First stop band of a dielectric stack of five layers

An infinite stack of period 1 has thicknesses d = 0.1, 0.45, 0.15, 0.15 and 0.15 and permittivities ε = 2.25, 16, 2, 5 and 9. Let ν be the period over the vacuum wavelength, and λ = (2πν)². At normal incidence −(p u′)′ = λ w u, with p = 1 and w = ε. Bound the edges ν₁ and ν₂ of the first gap.

Bounds are rounded outwards (lower ones down, upper ones up). Percentages come from the printed numbers, and those after “at least” are rounded down.

The edges are the two lowest antiperiodic eigenvalues λⱼ = 1/xⱼ, and by Hadamard's theorem the period's transfer matrix has (2 + tr T)/4 = Π(1 − λxⱼ). A layer with r = d/p, m = wd and φ² = λrm multiplies (u, pu′) by [[cos φ, r sin φ/φ], [−λm sin φ/φ, cos φ]]. The running product T is a power series with exact rational coefficients, shown here cut short and rounded:

through layer | r | m | T₁₁ | T₁₂ | T₂₁ | T₂₂
1 | 0.1 | 0.225 | 1 − 0.01125λ + 2.1094×10⁻⁵λ² | 0.1 − 0.000375λ | −0.225λ + 0.00084375λ² | 1 − 0.01125λ + 2.1094×10⁻⁵λ²
2 | 0.45 | 7.2 | 1 − 1.7325λ + 0.51070λ² | 0.55 − 0.41044λ | −7.425λ + 4.3343λ² | 1 − 2.3513λ + 0.84715λ²
3 | 0.15 | 0.3 | 1 − 2.8688λ + 1.2083λ² | 0.7 − 0.776625λ | −7.725λ + 5.0234λ² | 1 − 2.5388λ + 1.0245λ²
4 | 0.15 | 0.75 | 1 − 4.0838λ + 2.1454λ² | 0.85 − 1.1996λ | −8.475λ + 7.6236λ² | 1 − 3.12λ + 1.7601λ²
5 | 0.15 | 1.35 | 1 − 5.4563λ + 3.7470λ² | 1 − 1.7588λ | −9.825λ + 14.040λ² | 1 − 4.3688λ + 3.7360λ²

The full, unrounded product has
(2 + tr T)/4 ≈ 1 − 2.45625 λ + 1.87075 λ² − 0.563948 λ³ + 0.0901174 λ⁴ − 0.00889251 λ⁵ + …

The xⱼ are the Green's operator's eigenvalues, all positive, and Newton's identities give its traces sₙ = Σ xⱼⁿ:
s₁ = Σr Σm/4 = 1×9.825/4 = 2.45625
s₂ ≈ 2.45625 s₁ − 1.87075 × 2 ≈ 2.29166
s₃ ≈ 2.45625 s₂ − 1.87075 s₁ + 0.563948 × 3 ≈ 2.72570
s₄ ≈ 2.45625 s₃ − 1.87075 s₂ + 0.563948 s₁ − 0.0901174 × 4 ≈ 3.43261
s₅ ≈ 2.45625 s₄ − 1.87075 s₃ + 0.563948 s₂ − 0.0901174 s₁ + 0.00889251 × 5 ≈ 4.44773

Since x₁ ≤ s₁, ν₁ ≥ 0.101 (Lyapunov, Krein). The ratio sₙ/sₙ₋₁ bounds x₁ from below, being a weighted mean of the xⱼ. Likewise the roots of (s₃ − xs₂)(s₅ − xs₄) = (s₄ − xs₃)² are Ritz values, and bound x₁ and x₂ from below. From these s₂ to s₅, x² − 1.9143x + 0.77899 ≈ 0, so x₁ ≥ 1.3274 and x₂ ≥ 0.586. Each leaves less of s₅ for the other: x₁⁵ + x₂⁵ ≤ s₅, with x₂ ≤ x₁, gives x₁ ≤ 1.3436 and x₂ ≤ 0.800. The exact traces confirm all four. Without rounding, in terms of ν = 1/(2π√x), and ending at other traces, against a true gap of about 0.05428 (uncertified, from the roots of 2 + tr T):

last trace | ν₁ | ν₂ | share of the gap proved
1 | ≥ 0.101 | ≥ 0.143 | none
2 | [0.129, 0.165] | ≥ 0.153 | none
3 | [0.134, 0.146] | ≥ 0.158 | 22.1%
4 | [0.1364, 0.1409] | [0.164, 0.327] | 42.6%
5 | [0.13730, 0.13814] | [0.178, 0.208] | 73.4%
6 | [0.137546, 0.137629] | [0.1882, 0.1943] | 93.2%
7 | [0.1375728, 0.1375801] | [0.1911, 0.1923] | 98.6%
8 | [0.1375752, 0.1375759] | [0.19173, 0.19192] | 99.8%
9 | [0.1375754, 0.1375755] | [0.191832, 0.191865] | 99.96%

Nine traces take 27 ms and forbid 0.1375755 < ν < 0.191832, a band 33% as wide as its central frequency. By their upper bounds, the two edges supply at least 54% and 28% of s₁, and 87% and 11% of s₃. The travel time is Σ√(rm) ≈ 0.150 + 1.80 + 0.212 + 0.335 + 0.450, so Bragg's condition gives ν ≈ 0.170, inside the gap.